The anatomy of a DQG certificate for plumbane (PbH₄) with Pb–H at 2.1 Å, (8e, 8o)

The model geometry is Td, with these bond lengths in Å: each Pb–H 1.76. From there Pb–H1, Pb–H2, Pb–H3 and Pb–H4 are set to 2.1 Å, the pieces moving rigidly. H is the Coulomb Hamiltonian of 8 electrons in the 8 natural orbitals of a ¹A₁ CASSCF/def2-SVP (core potential on Pb) solution, with 9 inner orbitals (4 a₁, 1 a₂, 2 b₁, 2 b₂) kept full. This finite model is defined by its integrals in double precision, and its lower bounds say nothing about the continuum.

Orbitals (C2v labels; main atomic weights):
1 (a₁): σ(Pb–H); Pb 6s 72%, H 1s 27%
2 (a₁): σ(Pb–H); H 1s 61%, Pb 6p 38%
3 (b₁): σ(Pb–H1, Pb–H2); H1/H2 1s 61%, Pb 6p 38%
4 (b₂): σ(Pb–H3, Pb–H4); H3/H4 1s 61%, Pb 6p 38%
5 (a₁): σ*(Pb–H); H 1s 72%, Pb 6s 27%
6 (a₁): σ*(Pb–H); Pb 6p 57%, H 1s 39%
7 (b₁): σ*(Pb–H1, Pb–H2); Pb 6p 57%, H1/H2 1s 39%
8 (b₂): σ*(Pb–H3, Pb–H4); Pb 6p 57%, H3/H4 1s 39%

The determinant Φ with occupations |22220000⟩ lies at −193.9790 hartree. E is H's lowest singlet eigenvalue, in millihartree (mEh) from there, and −E will be called the correlation energy. Which spin and symmetry blocks of the D, Q and G conditions carry the lower bound, and which squares hold its slack?

Energy bounds are rounded outwards (lower ones down, upper ones up). The gaps and percentages that follow come from the printed numbers, except the channels' shares in Φ and Ψ, which are rounded to add up to 100%.

⟨H⟩ is linear in the one- and two-electron density matrices (the moments), so its minimum under conditions that every state obeys is a lower bound, here certified in interval arithmetic. The minimizing moments are called the optimum. With annihilators a, occupations n = a†a and their total N, ⟨B†B⟩ ≥ 0 for any linear combination B of monomials aa (D), a†a† (Q) or a†a (G). For aaa (T1) or a†aa (T2), the three-electron terms cancel in ⟨B†B + BB†⟩ ≥ 0. T2′ is ⟨B†B + CC†⟩ ≥ 0, where C is of type a†aa and B adds single annihilators to it. The moments are spin-invariant, and obey the sum rules ⟨X(N − 8)⟩ = ⟨XS_z⟩ = 0 for X = 1 or a†a. So the 8 electrons form 10 singlet and 18 triplet pairs, as do the 8 holes. The singlet operators are P(p,q) = (a_p↑a_q↓ + a_q↑a_p↓)/√2, P(p,p) = a_p↑a_p↓ and C(p,q) = (a†_p↑a_q↑ + a†_p↓a_q↓)/√2, and the triplets are represented by R(p,q) = a_p↑a_q↑ and M(p,q) = a†_p↑a_q↓. Each condition thus splits into a singlet and a triplet channel, which are matrices with a row for each operator.

Full CI (492 ¹A₁ functions) gives a state Ψ with the leading weights |22220000⟩ 0.862, |21121010⟩ 0.016, |21211001⟩ 0.016, |22202000⟩ 0.012, |22022000⟩ 0.012, |20222000⟩ 0.012 and occupations 1.977, 1.912, 1.912, 1.912, 0.147, 0.047, 0.047, 0.047. Ψ proves E ≤ −101.465 and is numerically exact, so a lower bound's gap to that is its own slack. DQG gives E ≥ −114.69 in 0.09 s, a gap of 13.225 mEh, or 13% of the correlation energy.

The multipliers found write H − L = Σ w B†B, with L the bound and w ≥ 0 in mEh, up to the sum rules and the spin average. So in Φ the squares add up to −L = 114.69 mEh. These are the largest, with the leading terms of each normalized B (all such details are uncertified).
block | terms of B that annihilate Φ | its other terms | w | ⟨B†B⟩ in Φ | product
G singlet A₁ | 0.50 C(2,6) − 0.50 C(3,7) + 0.50 C(4,8) + … | −0.14 C(1,1) + 0.13 C(5,1) + 0.10 C(6,2) − 0.10 C(7,3) + 0.10 C(8,4) + … | 261 | 0.046 | 12.0
D singlet A₁ | 0.49 P(6,6) + 0.49 P(7,7) + 0.49 P(8,8) + … | 0.11 P(2,2) + 0.11 P(3,3) + 0.11 P(4,4) + 0.11 P(1,1) | 210 | 0.051 | 10.7
G triplet A₁ | 0.57 M(1,5) + 0.43 M(2,6) − 0.43 M(3,7) + … | −0.10 M(6,2) + 0.10 M(7,3) − 0.10 M(8,4) − 0.05 M(5,1) | 287 | 0.033 | 9.47
Q singlet A₁ | 0.87 P†(1,1) + 0.26 P†(2,2) + 0.26 P†(3,3) + … | 0.10 P†(6,6) + 0.10 P†(7,7) + 0.10 P†(8,8) + 0.09 P†(5,5) | 217 | 0.038 | 8.25
That is 35% of the sum.

In Ψ they add up to the gap, and the bound would be exact if every B annihilated Ψ. These are the largest there.
block | terms of B that annihilate Φ | its other terms | w | ⟨B†B⟩ in Ψ | product
Q singlet A₁ | 0.87 P†(1,1) + 0.26 P†(2,2) + 0.26 P†(3,3) + … | 0.10 P†(6,6) + 0.10 P†(7,7) + 0.10 P†(8,8) + 0.09 P†(5,5) | 217 | 0.0071 | 1.54
G triplet A₁ | 0.78 M(1,1) − 0.31 M(1,5) − 0.29 M(6,6) + … | −0.02 M(5,1) + … | 173 | 0.0061 | 1.06
D singlet A₁ | 0.49 P(6,6) + 0.49 P(7,7) + 0.49 P(8,8) + … | 0.11 P(2,2) + 0.11 P(3,3) + 0.11 P(4,4) + 0.11 P(1,1) | 210 | 0.0048 | 1.01
G triplet A₁ | 0.57 M(1,5) + 0.43 M(2,6) − 0.43 M(3,7) + … | −0.10 M(6,2) + 0.10 M(7,3) − 0.10 M(8,4) − 0.05 M(5,1) | 287 | 0.0032 | 0.918
That is 34% of the sum.

Each channel's share of those two sums, over all its squares before rounding, and the bound without it:
channel | rows | in Φ | in Ψ | E ≥ without it | factor on the gap
D singlet | 36 | 22% | 15% | −119.02 | ×1.33
D triplet | 28 | < 1% | 7% | −115.50 | ×1.06
Q singlet | 36 | 19% | 23% | −118.94 | ×1.32
Q triplet | 28 | < 1% | < 1% | −114.69 | ×1.00
G singlet | 64 | 32% | 24% | −163.2 | ×4.67
G triplet | 64 | 27% | 31% | −121.14 | ×1.49

Without the G singlet, the optimum violates G, for example on orbitals 1 [σ(Pb–H)], 3 [σ(Pb–H1, Pb–H2)], 4 [σ(Pb–H3, Pb–H4)], 5 [σ*(Pb–H)], 7 [σ*(Pb–H1, Pb–H2)] and 8 [σ*(Pb–H3, Pb–H4)]. Take B₁ = a†₈↑a₄↑, B₂ = a†₃↓a₇↓ and B₃ = a†₁↑a₅↑.
rounded mean of | Ψ | optimum
B₁†B₁ = n₄↑(1−n₈↑) = n₄↑ − n₄↑n₈↑ | 0.947 | 0.928
B₂†B₂ = (1−n₃↓)n₇↓ = n₇↓ − n₃↓n₇↓ | 0.015 | 0.042
B₃†B₃ = (1−n₁↑)n₅↑ = n₅↑ − n₁↑n₅↑ | 0.007 | 0.027
B₁†B₂ = a†₄↑a₈↑a†₃↓a₇↓ = a†₃↓a†₄↑a₈↑a₇↓ | 0.004 | 0.194
B₁†B₃ = a†₄↑a₈↑a†₁↑a₅↑ = a†₁↑a†₄↑a₈↑a₅↑ | −0.012 | −0.177
B₂†B₃ = a†₇↓a₃↓a†₁↑a₅↑ = −a†₁↑a†₇↓a₅↑a₃↓ | −0.002 | 0.002
For B = B₁ − 2B₂ + 2B₃, the last column gives ⟨B†B⟩ = 0.928 + 4×0.042 + 4×0.027 − 4×0.194 − 4×0.177 − 8×0.002 = −0.296, against 0.987 in Ψ.

Without the G triplet, the optimum violates G, for example on orbital 1 [σ(Pb–H)]. For B = a†₁↑a₁↓, B†B = (1−n₁↑)n₁↓ = n₁↓ − n₁↑n₁↓ has the mean 0.009 in Ψ, but −0.006 in that optimum.

Without the D singlet, the optimum violates D, for example on orbitals 1 [σ(Pb–H)], 3 [σ(Pb–H1, Pb–H2)] and 7 [σ*(Pb–H1, Pb–H2)]. Take B₁ = a₁↓a₁↑, B₂ = a₃↓a₃↑ and B₃ = a₇↓a₇↑.
rounded mean of | Ψ | optimum
B₁†B₁ = n₁↑n₁↓ | 0.979 | 0.975
B₂†B₂ = n₃↑n₃↓ | 0.941 | 0.946
B₃†B₃ = n₇↑n₇↓ | 0.009 | 0.013
B₁†B₂ = a†₁↑a†₁↓a₃↓a₃↑ | 0.005 | 0.013
B₁†B₃ = a†₁↑a†₁↓a₇↓a₇↑ | −0.025 | −0.086
B₂†B₃ = a†₃↑a†₃↓a₇↓a₇↑ | −0.077 | −0.102
For B = B₁ + B₂ + 8B₃, the last column gives ⟨B†B⟩ = 0.975 + 0.946 + 64×0.013 + 2×0.013 − 16×0.086 − 16×0.102 = −0.229, against 0.874 in Ψ.

Without the Q singlet, the optimum violates Q, for example on orbitals 3 [σ(Pb–H1, Pb–H2)], 4 [σ(Pb–H3, Pb–H4)] and 5 [σ*(Pb–H)]. Take B₁ = a†₅↑a†₅↓, B₂ = a†₃↑a†₃↓ and B₃ = a†₄↑a†₄↓.
rounded mean of | Ψ | optimum
B₁†B₁ = (1−n₅↑)(1−n₅↓) = 1 − n₅↑ − n₅↓ + n₅↑n₅↓ | 0.894 | 0.880
B₂†B₂ = (1−n₃↑)(1−n₃↓) = 1 − n₃↑ − n₃↓ + n₃↑n₃↓ | 0.029 | 0.027
B₃†B₃ = (1−n₄↑)(1−n₄↓) = 1 − n₄↑ − n₄↓ + n₄↑n₄↓ | 0.029 | 0.027
B₁†B₂ = a₅↓a₅↑a†₃↑a†₃↓ = a†₃↑a†₃↓a₅↓a₅↑ | −0.108 | −0.116
B₁†B₃ = a₅↓a₅↑a†₄↑a†₄↓ = a†₄↑a†₄↓a₅↓a₅↑ | −0.108 | −0.116
B₂†B₃ = a₃↓a₃↑a†₄↑a†₄↓ = a†₄↑a†₄↓a₃↓a₃↑ | 0.006 | −0.013
For B = B₁ + 3B₂ + 3B₃, the last column gives ⟨B†B⟩ = 0.880 + 9×0.027 + 9×0.027 − 6×0.116 − 6×0.116 − 18×0.013 = −0.260, against 0.228 in Ψ.

Without the D triplet, the optimum violates D, for example on orbitals 2 [σ(Pb–H)], 3 [σ(Pb–H1, Pb–H2)], 6 [σ*(Pb–H)] and 7 [σ*(Pb–H1, Pb–H2)]. Take B₁ = a₆↑a₂↑ and B₂ = a₇↑a₃↑.
rounded mean of | Ψ | optimum
B₁†B₁ = n₂↑n₆↑ | 0.0157 | 0.0045
B₂†B₂ = n₃↑n₇↑ | 0.0088 | 0.0022
B₁†B₂ = a†₂↑a†₆↑a₇↑a₃↑ | 0.0069 | 0.0051
In the last column the cross term's size exceeds the Cauchy–Schwarz limit √(0.0045×0.0022) = 0.0031. For B = B₁ − B₂, ⟨B†B⟩ = 0.0045 + 0.0022 − 2×0.0051 = −0.0035, against 0.0107 in Ψ.

Dropping a single symmetry block of G gives these lower bounds, and factors on the gap.
symmetry | rows | singlet | triplet
A₁ | 24 | −157.9 (×4.27) | −120.69 (×1.45)
A₂ | 8 | −114.70 (×1.00) | −114.69 (×1.00)
B₁ | 16 | −122.0 (×1.55) | −115.91 (×1.09)
B₂ | 16 | −122.0 (×1.55) | −115.91 (×1.09)

Adding three-index channels to DQG, one at a time:
added | rows | E ≥ | gap closed | seconds
T1 doublet | 168 | −104.61 | 76% | 0.2
T1 quartet | 56 | −111.84 | 22% | 0.1
T2′ doublet | 520 | −101.699 | 98% | 1.0
T2′ quartet | 224 | −104.64 | 76% | 0.2
all four | 968 | −101.684 | 98% | 1.4